Squares of differential operators for a position-dependent mass

(a) On the line, with p = −i d/dx, let H = (1/2)px²p + p² + x⁴ − 4x². Enclose E₀, the infimum of ⟨H⟩.
(b) As in (a), with H = (1/2)px²p + p² + 4x⁴ − 4x².
(c) As in (a), with H = (1/2)px²p + p² + 6x⁴ − 4x².

Bounds are rounded outwards (lower ones down, upper ones up). Gaps and percentages come from the rounded numbers as printed.

(a) H is real, so take ψ real. Products are reduced by parts: ∫fψψ′ = −½∫f′ψ².

The squares
  ‖x²ψ − (41/20)ψ‖² = ⟨x⁴ − (41/10)x² + 1681/400⟩
  (1/2)‖xψ′‖² = ⟨(1/2)px²p⟩
  ‖ψ′ + (1/4)xψ‖² = ⟨p² + (1/16)x² − 1/4⟩
  (3/80)‖xψ‖² = ⟨(3/80)x²⟩
add up to ⟨H + 1581/400⟩, so E₀ ≥ −1581/400 = −3.9525.

Mixing xψ′ into the squares does better:
  ‖x²ψ + (7/10)xψ′ − ψ‖² = ⟨(49/100)px²p + x⁴ − (41/10)x² + 17/10⟩
  (1/100)‖xψ′‖² = ⟨(1/100)px²p⟩
  ‖ψ′ + (3/10)xψ‖² = ⟨p² + (9/100)x² − 3/10⟩
  (1/100)‖xψ‖² = ⟨(1/100)x²⟩
These add up to ⟨H + 7/5⟩, so E₀ ≥ −7/5 = −1.4.

The state e^(−x²/3) has ⟨px²p⟩ = 3/4, ⟨p²⟩ = 1/3, ⟨x⁴⟩ = 27/16 and ⟨x²⟩ = 3/4, so E₀ ≤ 3/8 + 1/3 + 27/16 − 3 = −29/48 < −0.6041.

The state (1 + 4x²/3)e^(−2x²/3) has ⟨px²p⟩ = 57/44, ⟨p²⟩ = 14/33, ⟨x⁴⟩ = 1593/704 and ⟨x²⟩ = 93/88, so E₀ ≤ 57/88 + 14/33 + 1593/704 − 93/22 = −1885/2112 < −0.8925.

So −1.4000 ≤ E₀ ≤ −0.8925, a gap of 18% of the height above the least value of H's Weyl symbol (2.85). Numerically (uncertified) E₀ ≈ −0.89720. On the same scale the lower bounds −3.9525 and −1.4000 miss it by 107% and 18%, and the upper bounds −0.6041 and −0.8925 by 10% and 0.16%.

(b) The squares
  4‖x²ψ − (5/8)ψ‖² = ⟨4x⁴ − 5x² + 25/16⟩
  (1/2)‖xψ′‖² = ⟨(1/2)px²p⟩
  ‖ψ′ + xψ‖² = ⟨p² + x² − 1⟩
add up to ⟨H + 9/16⟩, so E₀ ≥ −9/16 > −0.563.

Mixing xψ′ into the squares does better:
  4‖x²ψ + (11/32)xψ′ − (13/64)ψ‖² = ⟨(121/256)px²p + 4x⁴ − (23/4)x² + 455/1024⟩
  (7/256)‖xψ′ + (15/14)ψ‖² = ⟨(7/256)px²p + 15/7168⟩
  ‖ψ′ + (21/16)xψ‖² = ⟨p² + (441/256)x² − 21/16⟩
  (7/256)‖xψ‖² = ⟨(7/256)x²⟩
These add up to ⟨H − 97/112⟩, so E₀ ≥ 97/112 > 0.866.

The state e^(−5x²/6) has ⟨px²p⟩ = 3/4, ⟨p²⟩ = 5/6, ⟨x⁴⟩ = 27/100 and ⟨x²⟩ = 3/10, so E₀ ≤ 3/8 + 5/6 + 27/25 − 6/5 = 653/600 < 1.089.

The state (1 + 2x²/3)e^(−4x²/3) has ⟨px²p⟩ = 273/332, ⟨p²⟩ = 220/249, ⟨x⁴⟩ = 4833/21248 and ⟨x²⟩ = 381/1328, so E₀ ≤ 273/664 + 220/249 + 4833/5312 − 381/332 = 16843/15936 < 1.057.

So 0.866 ≤ E₀ ≤ 1.057, a gap of 11% of the height above the least value of H's Weyl symbol (1.80). Numerically (uncertified) E₀ ≈ 1.0472. On the same scale the lower bounds −0.563 and 0.866 miss it by 89% and 10%, and the upper bounds 1.089 and 1.057 by 2.3% and 0.54%.

(c) The squares
  6‖x²ψ − (5/12)ψ‖² = ⟨6x⁴ − 5x² + 25/24⟩
  (1/2)‖xψ′‖² = ⟨(1/2)px²p⟩
  ‖ψ′ + xψ‖² = ⟨p² + x² − 1⟩
add up to ⟨H + 1/24⟩, so E₀ ≥ −1/24 > −0.042.

Mixing xψ′ into the squares does better:
  6‖x²ψ + (17/60)xψ′ − (3/20)ψ‖² = ⟨(289/600)px²p + 6x⁴ − (69/10)x² + 39/100⟩
  (11/600)‖xψ′ + (3/11)ψ‖² = ⟨(11/600)px²p − 1/275⟩
  ‖ψ′ + (17/10)xψ‖² = ⟨p² + (289/100)x² − 17/10⟩
  (1/100)‖xψ‖² = ⟨(1/100)x²⟩
These add up to ⟨H − 289/220⟩, so E₀ ≥ 289/220 > 1.313.

The state e^(−x²) has ⟨px²p⟩ = 3/4, ⟨p²⟩ = 1, ⟨x⁴⟩ = 3/16 and ⟨x²⟩ = 1/4, so E₀ ≤ 3/8 + 1 + 9/8 − 1 = 3/2 = 1.5.

The state (1 + x²)e^(−7x²/4) has ⟨px²p⟩ = 37/44, ⟨p²⟩ = 49/44, ⟨x⁴⟩ = 1/7 and ⟨x²⟩ = 53/231, so E₀ ≤ 37/88 + 49/44 + 6/7 − 212/231 = 389/264 < 1.474.

So 1.313 ≤ E₀ ≤ 1.474, a gap of 8.6% of the height above the least value of H's Weyl symbol (1.88). Numerically (uncertified) E₀ ≈ 1.4600. On the same scale the lower bounds −0.042 and 1.313 miss it by 80% and 7.8%, and the upper bounds 1.500 and 1.474 by 2.1% and 0.74%.